Checking a proposed bound for the Majorana–Hubbard model on a graph of six sites and seven bonds

The γᵢ are Hermitian, with γᵢγⱼ + γⱼγᵢ = 2δᵢⱼ, and act on 8 states, of both fermion parities. A string is a Hermitian product such as iγ₁γ₂, and squares to 1. A bound on the lowest eigenvalue E₀ is claimed by adding the numbered lines. Is the proof sound, and is the claim true?
  (a) H = 3iγ₁γ₂ + 3iγ₁γ₃ + 3iγ₂γ₃ + 3iγ₃γ₄ + 3iγ₃γ₅ + 3iγ₄γ₅ + 3iγ₅γ₆ − γ₁γ₃γ₄γ₅ − γ₁γ₃γ₅γ₆ − γ₂γ₃γ₅γ₆
    (1) 3iγ₁γ₃ + 3iγ₄γ₅ − γ₁γ₃γ₄γ₅ ≥ −5, as the strings commute, and their product keeps the three terms from all being negative
    (2) 3iγ₂γ₃ + 3iγ₅γ₆ − γ₂γ₃γ₅γ₆ ≥ −5, as one term is frustrated
    (3) 3iγ₁γ₂ ≥ −3
    (4) 3iγ₃γ₄ + 3iγ₃γ₅ − γ₁γ₃γ₅γ₆ ≥ −√19, as these anticommute
    Claim: E₀ ≥ −13 − √19
  (b) H = iγ₁γ₂ + iγ₁γ₃ + iγ₂γ₃ + iγ₃γ₄ + iγ₃γ₅ + iγ₄γ₅ + iγ₅γ₆ + 2γ₁γ₂γ₃γ₅ − γ₁γ₃γ₄γ₅ − 2γ₂γ₃γ₅γ₆ + 2γ₃γ₄γ₅γ₆
    (1) iγ₁γ₃ + iγ₄γ₅ − γ₁γ₃γ₄γ₅ ≥ −1, as one term is frustrated
    (2) iγ₂γ₃ + iγ₅γ₆ − 2γ₂γ₃γ₅γ₆ ≥ −2, as one term is frustrated
    (3) iγ₁γ₂ ≥ −1
    (4) iγ₃γ₄ + iγ₃γ₅ + 2γ₁γ₂γ₃γ₅ ≥ −√6, as these anticommute
    (5) 2γ₃γ₄γ₅γ₆ ≥ −2
    Claim: E₀ ≥ −6 − √6

Proved bounds are rounded outwards (lower ones down, upper ones up). Percentages come from the rounded numbers as printed.

(a) Line by line:
(1) (iγ₁γ₃)(iγ₄γ₅) = −γ₁γ₃γ₄γ₅, so when the first two terms are negative the third is positive. The cheapest term to give up leaves −5.
(2) (iγ₂γ₃)(iγ₅γ₆) = −γ₂γ₃γ₅γ₆, so when the first two terms are negative the third is positive. The cheapest term to give up leaves −5.
(3) (3iγ₁γ₂)² = 9, so the minimum is −3.
(4) iγ₃γ₅ and γ₁γ₃γ₅γ₆ commute, and leave the cross term 2(3iγ₃γ₅)(−γ₁γ₃γ₅γ₆) = 6iγ₁γ₆. The square is 19 + 6iγ₁γ₆, so the minimum is −5, not −√19.
The left sides add up to H. With line (4) corrected, the argument proves only E₀ ≥ −5 − 5 − 3 − 5 = −18, against the claimed −13 − √19 ≈ −17.3589.

For an upper bound, start from the state with iγ₁γ₂ = iγ₃γ₄ = iγ₅γ₆ = −1. With c = cos θ and s = sin θ, U = exp(iθG/2) has U†PU = cP + i·sPG if P anticommutes with G. Apply U in turn for
  G = iγ₄γ₅, c₁ = 15/17, s₁ = 8/17
  G = iγ₄γ₆, c₂ = 15/17, s₂ = 8/17
  G = iγ₁γ₃, c₃ = 24/25, s₃ = −7/25
  G = iγ₂γ₃, c₄ = 24/25, s₄ = 7/25
Only products of the fixed strings have nonzero means in the starting state, so ⟨iγ₁γ₂⟩ = −c₃c₄ = −576/625, ⟨iγ₁γ₃⟩ = −c₃s₄ = −168/625, ⟨iγ₂γ₃⟩ = s₃ = −7/25, ⟨iγ₃γ₄⟩ = −c₁c₂c₃c₄ = −5184/7225, ⟨iγ₃γ₅⟩ = −s₁c₃c₄ = −4608/10625, ⟨iγ₄γ₅⟩ = −c₁s₂ = −120/289, ⟨iγ₅γ₆⟩ = −c₁c₂ = −225/289, ⟨γ₁γ₃γ₄γ₅⟩ = −c₁s₂c₃s₄ = −4032/36125, ⟨γ₁γ₃γ₅γ₆⟩ = −c₁c₂c₃s₄ = −1512/7225, ⟨γ₂γ₃γ₅γ₆⟩ = c₁c₂s₃ = −63/289. This gives ⟨H⟩ = 3·(−576/625) + 3·(−168/625) + 3·(−7/25) + 3·(−5184/7225) + 3·(−4608/10625) + 3·(−120/289) + 3·(−225/289) + 4032/36125 + 1512/7225 + 63/289 ≤ −10.9072. That does not contradict the claim.

On any set of mutually anticommuting strings P, Σ⟨P⟩² ≤ 1, because the operator Σ⟨P⟩P has the mean Σ⟨P⟩² and squares to that same number. These inequalities can be added with weights. The weighted sets
  1 × {iγ₁γ₂, iγ₁γ₃, iγ₂γ₃}
  4 × {iγ₁γ₃, iγ₂γ₃, iγ₃γ₄, iγ₃γ₅}
  4 × {iγ₃γ₅, iγ₄γ₅, iγ₅γ₆}
  2 × {iγ₁γ₂, iγ₂γ₃, γ₁γ₃γ₄γ₅, γ₁γ₃γ₅γ₆}
  1 × {iγ₁γ₂, iγ₁γ₃, γ₂γ₃γ₅γ₆}
  1 × {iγ₃γ₄, iγ₄γ₅, γ₁γ₃γ₅γ₆, γ₂γ₃γ₅γ₆}
add up to 4⟨iγ₁γ₂⟩² + 6⟨iγ₁γ₃⟩² + 7⟨iγ₂γ₃⟩² + 5⟨iγ₃γ₄⟩² + 8⟨iγ₃γ₅⟩² + 5⟨iγ₄γ₅⟩² + 4⟨iγ₅γ₆⟩² + 2⟨γ₁γ₃γ₄γ₅⟩² + 3⟨γ₁γ₃γ₅γ₆⟩² + 2⟨γ₂γ₃γ₅γ₆⟩² ≤ 13. By Cauchy–Schwarz, with each squared coupling divided by its coefficient in that sum,
  ⟨H⟩² ≤ 13·(9/4 + 9/6 + 9/7 + 9/5 + 9/8 + 9/5 + 9/4 + 1/2 + 1/3 + 1/2) = 145717/840,
so E₀ ≥ −13.1710. The claim is true, though its proof was not sound.

Hence −13.1710 ≤ E₀ ≤ −10.9072, a gap of 21% of the trial energy's depth below the spectrum's mean (at 0). Numerically (uncertified) E₀ ≈ −10.9666, so the lower bound has 97% of the slack.

(b) Line by line:
(1) (iγ₁γ₃)(iγ₄γ₅) = −γ₁γ₃γ₄γ₅, so when the first two terms are negative the third is positive. The cheapest term to give up leaves −1.
(2) (iγ₂γ₃)(iγ₅γ₆) = −γ₂γ₃γ₅γ₆, so when the first two terms are negative the third is positive. The cheapest term to give up leaves −2.
(3) (iγ₁γ₂)² = 1, so the minimum is −1.
(4) iγ₃γ₅ and γ₁γ₂γ₃γ₅ commute, and leave the cross term 2(iγ₃γ₅)(2γ₁γ₂γ₃γ₅) = −4iγ₁γ₂. The square is 6 − 4iγ₁γ₂, so the minimum is −√10, not −√6.
(5) (2γ₃γ₄γ₅γ₆)² = 4, so the minimum is −2.
The left sides add up to H. With line (4) corrected, the argument proves only E₀ ≥ −1 − 2 − 1 − √10 − 2 = −6 − √10 ≥ −9.1623, against the claimed −6 − √6 ≈ −8.4495.

For an upper bound, start from the state with iγ₁γ₂ = iγ₄γ₅ = iγ₃γ₆ = −1. Apply U in turn for
  G = iγ₃γ₄, c₁ = 3/5, s₁ = −4/5
  G = iγ₄γ₆, c₂ = 3/5, s₂ = −4/5
  G = iγ₁γ₆, c₃ = 40/41, s₃ = 9/41
Then ⟨iγ₁γ₂⟩ = ⟨γ₃γ₄γ₅γ₆⟩ = −c₃ = −40/41, ⟨iγ₁γ₃⟩ = −c₁c₂s₃ = −81/1025, ⟨iγ₂γ₃⟩ = 0, ⟨iγ₃γ₄⟩ = c₁s₂ = −12/25, ⟨iγ₃γ₅⟩ = s₁ = −4/5, ⟨iγ₄γ₅⟩ = −c₁c₂ = −9/25, ⟨iγ₅γ₆⟩ = c₁s₂c₃ = −96/205, ⟨γ₁γ₂γ₃γ₅⟩ = s₁c₃ = −32/41, ⟨γ₁γ₃γ₄γ₅⟩ = −s₃ = −9/41, ⟨γ₂γ₃γ₅γ₆⟩ = −s₁s₃ = 36/205. This gives ⟨H⟩ = −40/41 − 81/1025 − 12/25 − 4/5 − 9/25 − 96/205 + 2·(−32/41) + 9/41 − 2·(36/205) + 2·(−40/41) = −6977/1025 ≤ −6.8068. That does not contradict the claim.

The weighted sets
  1 × {iγ₁γ₃, iγ₂γ₃, iγ₃γ₄, iγ₃γ₅}
  3 × {iγ₁γ₂, iγ₂γ₃, γ₁γ₃γ₄γ₅}
  2 × {iγ₃γ₅, iγ₄γ₅, iγ₅γ₆}
  2 × {iγ₅γ₆, γ₁γ₂γ₃γ₅, γ₁γ₃γ₄γ₅}
  5 × {iγ₃γ₄, iγ₄γ₅, γ₁γ₂γ₃γ₅, γ₂γ₃γ₅γ₆}
  5 × {iγ₁γ₃, γ₂γ₃γ₅γ₆, γ₃γ₄γ₅γ₆}
  1 × {iγ₂γ₃, γ₁γ₃γ₄γ₅, γ₃γ₄γ₅γ₆}
add up to 3⟨iγ₁γ₂⟩² + 6⟨iγ₁γ₃⟩² + 5⟨iγ₂γ₃⟩² + 6⟨iγ₃γ₄⟩² + 3⟨iγ₃γ₅⟩² + 7⟨iγ₄γ₅⟩² + 4⟨iγ₅γ₆⟩² + 7⟨γ₁γ₂γ₃γ₅⟩² + 6⟨γ₁γ₃γ₄γ₅⟩² + 10⟨γ₂γ₃γ₅γ₆⟩² + 6⟨γ₃γ₄γ₅γ₆⟩² ≤ 19. By Cauchy–Schwarz,
  ⟨H⟩² ≤ 19·(1/3 + 1/6 + 1/5 + 1/6 + 1/3 + 1/7 + 1/4 + 4/7 + 1/6 + 4/10 + 4/6) = 27113/420,
so E₀ ≥ −8.0346. The claim is true, though its proof was not sound.

Hence −8.0346 ≤ E₀ ≤ −6.8068, a gap of 18% of the trial energy's depth below the spectrum's mean (at 0). Numerically E₀ ≈ −6.8663, so the lower bound has 95% of the slack.